Counting the levels of a Martin-type power law for charmonium

In the continuum in three dimensions, H = −0.625∇² + V(r), in GeV and GeV⁻¹, for two quarks of mass 1.6, with V(r) = 7r^(1/10) − 8. For E = 1.4, 1.1 and 0.8, limit the number N(ℓ) of levels below E with angular momentum ℓ, and the total Σ(2ℓ + 1)N(ℓ).

Limits and their constants are rounded outwards to the digits shown (lower ones down, upper ones up), before being turned into whole counts. The tables' limits and the percentages come from the printed numbers.

In t = ln r, N(ℓ) counts the levels of −d²/dt² − q below −λ², where λ = ℓ + ½ and q = r²(E − V)/0.625. At E = 1.4, q = 15.04r² − 11.2r^(21/10), which peaks at r ≈ 12 and vanishes at 19.1. As q ≤ 98.14 ≤ 10.5², only ℓ ≤ 9 can count (Hardy). Each nodal interval needs its own share of ∫q₊^p dt, where q₊ = max(q, 0) (Bargmann for p = 1, otherwise Glaser–Martin–Grosse–Thirring):
∫q₊ dt ≈ 130.20, times 1/2, gives N ≤ 65.10/λ
∫q₊² dt ≈ 8682.1, times 3/16, gives N ≤ 1628/λ³
∫q₊⁴ dt ≈ 5.7922×10⁷, times 945/8192, gives N ≤ 6682000/λ⁷
∫√q₊ dt ≈ 19.985, times 2/π, gives N ≤ 12.73, as V is monotonic (Calogero–Cohn)
Solvable wells in t, with y ∝ r^b, give both limits. Morse's c + A(2y − y²) has ⌈(√A − √(λ² − c))/|b| − ½⌉ levels. Pöschl and Teller's c + Ay/(1 + y)² has ⌈(√(A + b²/4) − 2√(λ² − c))/b − ½⌉ levels. A negative count means none. Interval arithmetic proves:
(a) Aimed at ℓ = 0, y = (r/12)^(3/2) allows q ≥ −0.69 + 95(2y − y²), so N ≥ ⌈5.997 − 2√(λ² + 0.69)/3⌉.
(b) Aimed at ℓ = 6, y = (r/11)³ allows q ≤ 22.63 + 312y/(1 + y)², so N ≤ ⌈5.410 − 2√(λ² − 22.63)/3⌉ for λ² > 22.63.
(c) Aimed at ℓ = 0, y = r/11 allows q ≤ 100(2y − y²), so N ≤ ⌈9.500 − λ⌉.
The table has the three integral limits that depend on λ, which are to be rounded down, and the lettered ones, which are to be rounded up. Then come the range that all the limits prove, Calogero and Cohn's included, and the true N from a validated node count.
ℓ | p=1 | p=2 | p=4 | (a) | (b) | (c) | proved | N
0 | 130.2 | 13100 | 856000000 | 5.35 | none | 9.00 | 6–9 | 6
1 | 43.4 | 483 | 392000 | 4.85 | none | 8.00 | 5–8 | 6
2 | 26.1 | 105 | 11000 | 4.24 | none | 7.00 | 5–7 | 5
3 | 18.6 | 37.98 | 1040 | 3.59 | none | 6.00 | 4–6 | 4
4 | 14.5 | 17.9 | 179 | 2.94 | none | 5.00 | 3–5 | 4
5 | 11.9 | 9.79 | 43.9 | 2.28 | 3.57 | 4.00 | 3–4 | 3
6 | 10.1 | 5.93 | 13.7 | 1.62 | 2.46 | 3.00 | 2–3 | 2
7 | 8.68 | 3.86 | 5.01 | 0.96 | 1.55 | 2.00 | 1–2 | 2
8 | 7.66 | 2.66 | 2.09 | 0.30 | 0.72 | 1.00 | 1 | 1
9 | 6.86 | 1.90 | 0.96 | −0.37 | −0.07 | 0.00 | 0 | 0
The total, 219, is bracketed by 6 + 15 + 25 + 28 + 27 + 33 + 26 + 15 + 17 = 192 and 9 + 24 + 35 + 42 + 45 + 44 + 39 + 30 + 17 = 285. For ℓ ≤ 9, Bargmann alone allows 1245, and all the integrals 543. Numerically, as λ rises from ½, N drops at λ ≈ 1.51, 3.13, 4.70, 6.22, 7.71 and 9.18. These have Σλ ≈ 32.45 and Σλ³ ≈ 1611, which are 50% and 99% of their Lieb–Thirring limits, 65.10 and 1628.

At E = 1.1, q = 14.56r² − 11.2r^(21/10), which peaks at r ≈ 8.5 and vanishes at 13.8. As q ≤ 49.67 ≤ 7.5², only ℓ ≤ 6 can count. The integrals are about 65.884, 2223.3, 3798200 and 14.217, so N ≤ 32.95/λ, 416.9/λ³, 438200/λ⁷ and 9.06.
(a) Aimed at ℓ = 0, y = (r/8.5)^(3/2) allows q ≥ −0.53 + 49(2y − y²), so N ≥ ⌈25/6 − 2√(λ² + 0.53)/3⌉.
(b) Aimed at ℓ = 4, y = (r/7.8)³ allows q ≤ 10.43 + 164y/(1 + y)², so N ≤ ⌈3.798 − 2√(λ² − 10.43)/3⌉ for λ² > 10.43.
(c) Aimed at ℓ = 0, y = r/7.8 allows q ≤ 51(2y − y²), so N ≤ ⌈6.642 − λ⌉.
ℓ | p=1 | p=2 | p=4 | (a) | (b) | (c) | proved | N
0 | 65.9 | 3340 | 56100000 | 3.57 | none | 6.15 | 4–7 | 4
1 | 21.97 | 124 | 25700 | 3.05 | none | 5.15 | 4–6 | 4
2 | 13.2 | 26.7 | 718 | 2.43 | none | 4.15 | 3–5 | 3
3 | 9.42 | 9.73 | 68.2 | 1.78 | 2.90 | 3.15 | 2–3 | 2
4 | 7.33 | 4.58 | 11.8 | 1.12 | 1.71 | 2.15 | 2 | 2
5 | 5.991 | 2.51 | 2.88 | 0.46 | 0.84 | 1.15 | 1 | 1
6 | 5.07 | 1.52 | 0.90 | −0.20 | 0.04 | 0.15 | 0 | 0
The total, 74, is bracketed by 4 + 12 + 15 + 14 + 18 + 11 = 74 and 7 + 18 + 25 + 21 + 18 + 11 = 100.

At E = 0.8, q = 14.08r² − 11.2r^(21/10), which peaks at r ≈ 6.1 and vanishes at 9.86. As q ≤ 24.57 ≤ 5.5², only ℓ ≤ 4 can count. The integrals are about 32.587, 543.91, 227320 and 9.9984, so N ≤ 16.30/λ, 102.0/λ³, 26230/λ⁷ and 6.37.
(a) Aimed at ℓ = 0, y = (r/6.1)^(3/2) allows q ≥ −0.23 + 24(2y − y²), so N ≥ ⌈2.765 − 2√(λ² + 0.23)/3⌉.
(b) Aimed at ℓ = 3, y = (r/5.4)⁴ allows q ≤ 8.05 + 80y/(1 + y)², so N ≤ ⌈1.792 − √(λ² − 8.05)/2⌉ for λ² > 8.05.
(c) Aimed at ℓ = 0, y = r/5.6 allows q ≤ 25(2y − y²), so N ≤ ⌈4.500 − λ⌉.
ℓ | p=1 | p=2 | p=4 | (a) | (b) | (c) | proved | N
0 | 32.6 | 816 | 3360000 | 2.30 | none | 4.00 | 3–4 | 3
1 | 10.9 | 30.3 | 1540 | 1.71 | none | 3.00 | 2–3 | 2
2 | 6.52 | 6.53 | 42.98 | 1.06 | none | 2.00 | 2 | 2
3 | 4.66 | 2.38 | 4.08 | 0.40 | 0.77 | 1.00 | 1 | 1
4 | 3.63 | 1.12 | 0.71 | −0.26 | 0.05 | 0.00 | 0 | 0
The total, 26, is bracketed by 3 + 6 + 10 + 7 = 26 and 4 + 9 + 10 + 7 = 30.